Weighted cluster bounds for the spinless t–V model on a chain with triangles, four-rings and four sites per cell at n = 1/2

Spinless fermions move on an infinite one-dimensional lattice with sites A, B, C and D in each cell. Each cell's bonds, with the far end's cell offset in brackets, are of five types:
  α: A–C, B–D
  β: A–D
  γ: B–C
  δ: B–B(1), C–C(1)
  ζ: B–C(1)
Coordination numbers are 2 for A and D, and 5 for B and C.

  H = Σ_bonds [−t T_ij + V q_i q_j],

with T_ij = c†_i c_j + h.c. and q_i = n_i − ½. Here t = 1 and V = 0.5. There are n = 1/2 fermions per site, or 2 per cell, and e is the ground-state energy per site. How well do clusters of 2 to 14 sites bound e from below?

Bounds are rounded outwards (lower ones down, upper ones up). Unless stated otherwise, gaps and percentages come from the printed numbers.

Single bonds. First write H as a sum of two-site operators h.
  α, 2 per cell (1 = A, 2 = C): h = −T_12 + 0.5 q_1 q_2. With N = 0 to 2 fermions the lowest levels are 0.125, −1.125 and 0.125.
  β, 1 per cell (1 = A, 2 = D): the same h as α.
  γ, 1 per cell (1 = B, 2 = C): the same h as α.
  δ, 2 per cell (1 = B, 2 = B): the same h as α.
  ζ, 1 per cell (1 = B, 2 = C): the same h as α.
The minima add, so e ≥ [2 × (−1.125) − 1.125 − 1.125 + 2 × (−1.125) − 1.125]/4 ≥ −1.9688.

Upper bounds come from trial states. Uncorrelated sites, filled at random, have energy 0. A Hartree–Fock state with about equal densities on equivalent sites gives e ≤ −0.7987. Matrix-product states of bond dimension 16, 40 and 100 give e ≤ −0.7958, −0.8012 and −0.8022. A gap is the distance from a lower bound to −0.8022, relative to the energy 0.8022 gained over the uncorrelated sites.

Anderson's clusters. Averaging a ground state over the lattice's symmetries keeps its energy and gives equivalent terms equal means. The equivalent sites are A ~ D and B ~ C. So if a cluster operator h has the same total coefficient, for each type of term, as one cell of H − μ Σ q_i, then 4e = ⟨h⟩, which is at least the lowest level λ of h over all sectors of particle number. Each bound has its own best μ, and a cluster's means refer to a mixture of the lowest states of h with the right density. Several clusters (I, II, …) may share h, and then their λ add. In equal sharing, each of them counts once for every symmetric copy that it has per cell. The table gives the lower bound on e when each total is shared equally, and when the shares are optimized. Sites are named by position, so B1 is site B of cell 1.
row | sites | shape | bonds | largest sector | equal weights | optimized | gap | seconds
(a) | B0 C0 C1; A0 B0 D0 | triangle; path | 1γ 1δ 1ζ; 1α 1β | 3 | −1.3501 | −1.2969 | 62% | <0.1
(b) | B0 C0 D0 C1; A0 B0 C0 D0 | triangle, one dangling site; 4-ring | 1α 1γ 1δ 1ζ; 2α 1β 1γ | 6 | −1.2675 | −1.1696 | 46% | <0.1
(c) | A0 B0 C0 D0 C1 | triangle, 4-ring | 2α 1β 1γ 1δ 1ζ | 10 | −1.0629 | −1.0488 | 31% | <0.1
(d) | B0 A1 B1 C1 D1 C2 | two triangles, 4-ring | 2α 1β 1γ 2δ 2ζ | 20 | −0.9858 | −0.9833 | 23% | <0.1
(e) | B0 C0 A1 B1 C1 D1 C2 | three triangles, 4-ring | 2α 1β 2γ 3δ 2ζ | 35 | −0.9283 | −0.8784 | 9.5% | 0.2
(f) | B0 C0 A1 B1 C1 D1 B2 C2 | four triangles, 4-ring | 2α 1β 3γ 4δ 2ζ | 70 | −0.9509 | −0.8641 | 7.7% | 0.2
(g) | B0 C0 A1 B1 C1 D1 B2 C2 C3 | five triangles, 4-ring | 2α 1β 3γ 5δ 3ζ | 126 | −0.9689 | −0.8641 | 7.7% | 0.6
(h) | A0 B0 C0 D0 A1 B1 C1 D1 C2 | three triangles, two 4-rings | 4α 2β 2γ 3δ 2ζ | 126 | −0.8872 | −0.8690 | 8.3% | 0.5
(i) | B0 B1 C1 A2 B2 C2 D2 B3 C3 C4 | six triangles, 4-ring | 2α 1β 3γ 6δ 4ζ | 252 | −0.9560 | −0.8572 | 6.9% | 0.6
(j) | B0 A1 B1 C1 D1 A2 B2 C2 D2 C3 | four triangles, two 4-rings | 4α 2β 2γ 4δ 3ζ | 252 | −0.8922 | −0.8662 | 8.0% | 0.5
(k) | B0 C0 B1 C1 A2 B2 C2 D2 B3 C3 B4 C4 | eight triangles, 4-ring | 2α 1β 5γ 8δ 4ζ | 924 | −0.9757 | −0.8548 | 6.6% | 1
(l) | B0 C0 A1 B1 C1 D1 A2 B2 C2 D2 B3 C3 | six triangles, two 4-rings | 4α 2β 4γ 6δ 3ζ | 924 | −0.9121 | −0.8455 | 5.4% | 1
(m) | B0 B1 C1 B2 C2 A3 B3 C3 D3 B4 C4 B5 C5 C6 | ten triangles, 4-ring | 2α 1β 5γ 10δ 6ζ | 3432 | −0.9790 | −0.8540 | 6.5% | 7
(n) | B0 A1 B1 C1 D1 A2 B2 C2 D2 A3 B3 C3 D3 C4 | six triangles, three 4-rings | 6α 3β 3γ 6δ 4ζ | 3432 | −0.8507 | −0.8287 | 3.3% | 5
With equal weights (f), (g), (i), (j), (k), (l) and (m) each lose to some smaller cluster. Optimized, (l) with 12 sites beats every equal-weight row. At equal size, optimized (l) beats (k) and (n) beats (m) despite having fewer bonds.

Number the sites as listed, from 1. Row (a) has bonds γ 12, δ 23, ζ 13 in I and α 23, β 13 in II. Its optimized weights, at μ = 0.38, round to
  h on I = −T_12 − 2 T_23 − T_13 + 0.5 q_1 q_2 + q_2 q_3 + 0.5 q_1 q_3 − 0.82 q_1 − 0.19 q_2 − 0.2 q_3.
  h on II = −2 T_23 − T_13 + q_2 q_3 + 0.5 q_1 q_3 − 0.16 q_1 − 0.6 q_3 + 0.45 q_2.
With 0, 1, 2, … fermions the lowest levels are about 1.10, −2.659, −2.660, −0.11 on I; 0.53, −2.528, −2.529, 0.22 on II. The proved minima give e ≥ [−2.6601 − 2.5293]/4 ≥ −1.2974. A separate certificate, not shown, has less rounded coefficients, and its own minima over all particle numbers give −1.2969.

Row (c) has bonds α 13 24, β 14, γ 23, δ 35, ζ 25. Its optimized weights, at μ = −0.12, round to
  h = −1.26 T_13 − 0.74 T_24 − T_14 − T_23 − 2 T_35 − T_25 + 0.62 q_1 q_3 + 0.38 q_2 q_4 + 0.5 q_1 q_4 + 0.5 q_2 q_3 + q_3 q_5 + 0.5 q_2 q_5 + 0.13 q_1 + 0.11 q_4 − 0.24 q_2 + 0.22 q_3 + 0.26 q_5.
The levels are about 0.63, −3.15, −4.196, −4.194, −2.42, 1.11. The proved minimum gives e ≥ −4.1960/4 = −1.0490. A separate certificate with less rounded coefficients gives −1.0488.

Row (d) has bonds α 24 35, β 25, γ 34, δ 13 46, ζ 14 36. Its optimized weights, at μ = −0.95, round to
  h = −2(T_24 + T_35)/2 − T_25 − T_34 − 2(T_13 + T_46)/2 − (T_14 + T_36)/2 + (q_2 q_4 + q_3 q_5)/2 + 0.5 q_2 q_5 + 0.5 q_3 q_4 + (q_1 q_3 + q_4 q_6)/2 + 0.5(q_1 q_4 + q_3 q_6)/2 + 1.9(q_2 + q_5)/2 + 1.16(q_1 + q_6)/2 + 0.74(q_3 + q_4)/2.
The levels are about −1.03, −3.76, −3.935, −3.933, −2.79, −0.62, 2.77. The proved minimum gives e ≥ −3.9348/4 = −0.9837. A separate certificate with less rounded coefficients gives −0.9833.

Row (f) has bonds α 35 46, β 36, γ 12 45 78, δ 14 25 47 58, ζ 15 48. In its certificate, at μ = −0.06, h is the sum over rows of the coefficient times the average of the operators.
operators | equal share | mean at equal shares (uncertified) | optimized coefficient, rounded
T_ij on γ bonds, total −1:
  T_12, T_78 | 2/3 | 0.74 | −0.16
  T_45 | 1/3 | −0.16 | −0.84
T_ij on δ bonds, total −2:
  T_14, T_58 | 1/2 | 0.48 | −1.22
  T_25, T_47 | 1/2 | 0.50 | −0.78
q_i q_j on γ bonds, total 0.5:
  q_1 q_2, q_7 q_8 | 2/3 | −0.15 | 0.03
  q_4 q_5 | 1/3 | −0.01 | 0.47
q_i q_j on δ bonds, total 1:
  q_1 q_4, q_5 q_8 | 1/2 | −0.06 | 0.5
  q_2 q_5, q_4 q_7 | 1/2 | −0.07 | 0.5
q_i on B and C, total 0.12:
  q_1, q_8 | 1/3 | 0.05 | 0.14
  q_2, q_7 | 1/3 | −0.13 | −0.13
  q_4, q_5 | 1/3 | 0.05 | 0.11
The terms that leave no choice add −2(T_35 + T_46)/2 − T_36 − (T_15 + T_48)/2 + (q_3 q_5 + q_4 q_6)/2 + 0.5 q_3 q_6 + 0.5(q_1 q_5 + q_4 q_8)/2 + 0.12(q_3 + q_6)/2.
The levels are about 0.75, −2.12, −2.98, −3.454, −3.457, −3.458, −3.10, −1.70, 0.99. The proved minimum gives e ≥ −3.4584/4 = −0.8646. A separate certificate with less rounded coefficients gives −0.8641. Equal weights let ⟨T_12⟩ exceed ⟨T_45⟩ by 0.90, and the optimum brings both to about 0.26.

Reweighting (f) gains 0.0868, or 58% of its gap at equal weights. By the unrounded bounds of separate runs, reweighting only T_ij gives 90% of that gain, only q_i q_j gives 43% and only q_i gives 12%. Reweighting all but T_ij gives 55%, all but q_i q_j gives 96% and all but q_i gives 94%.

The gap 0.0619 of (f) splits among the terms of H by the difference of their uncertified means:
term | coefficient per site | mean in the bound | in the best trial state | part of the gap
T_ij on α bonds | −0.5 | 0.4303 | 0.3848 | 0.023
T_ij on β bonds | −0.25 | 0.7361 | 0.7739 | −0.009
T_ij on γ bonds | −0.25 | 0.2586 | 0.2456 | 0.003
T_ij on δ bonds | −0.5 | 0.5459 | 0.4486 | 0.049
T_ij on ζ bonds | −0.25 | 0.2691 | 0.3100 | −0.010
q_i q_j on α bonds | 0.25 | −0.0622 | −0.0519 | 0.003
q_i q_j on β bonds | 0.125 | −0.1455 | −0.1577 | −0.002
q_i q_j on γ bonds | 0.125 | −0.0246 | −0.0218 | 0.0004
q_i q_j on δ bonds | 0.25 | −0.0826 | −0.0577 | 0.006
q_i q_j on ζ bonds | 0.125 | −0.0200 | −0.0269 | −0.001

Result: −0.8287 ≤ e ≤ −0.8022, a gap of 3.3%. The lower bound comes from row (n), by a separate certificate that is not shown.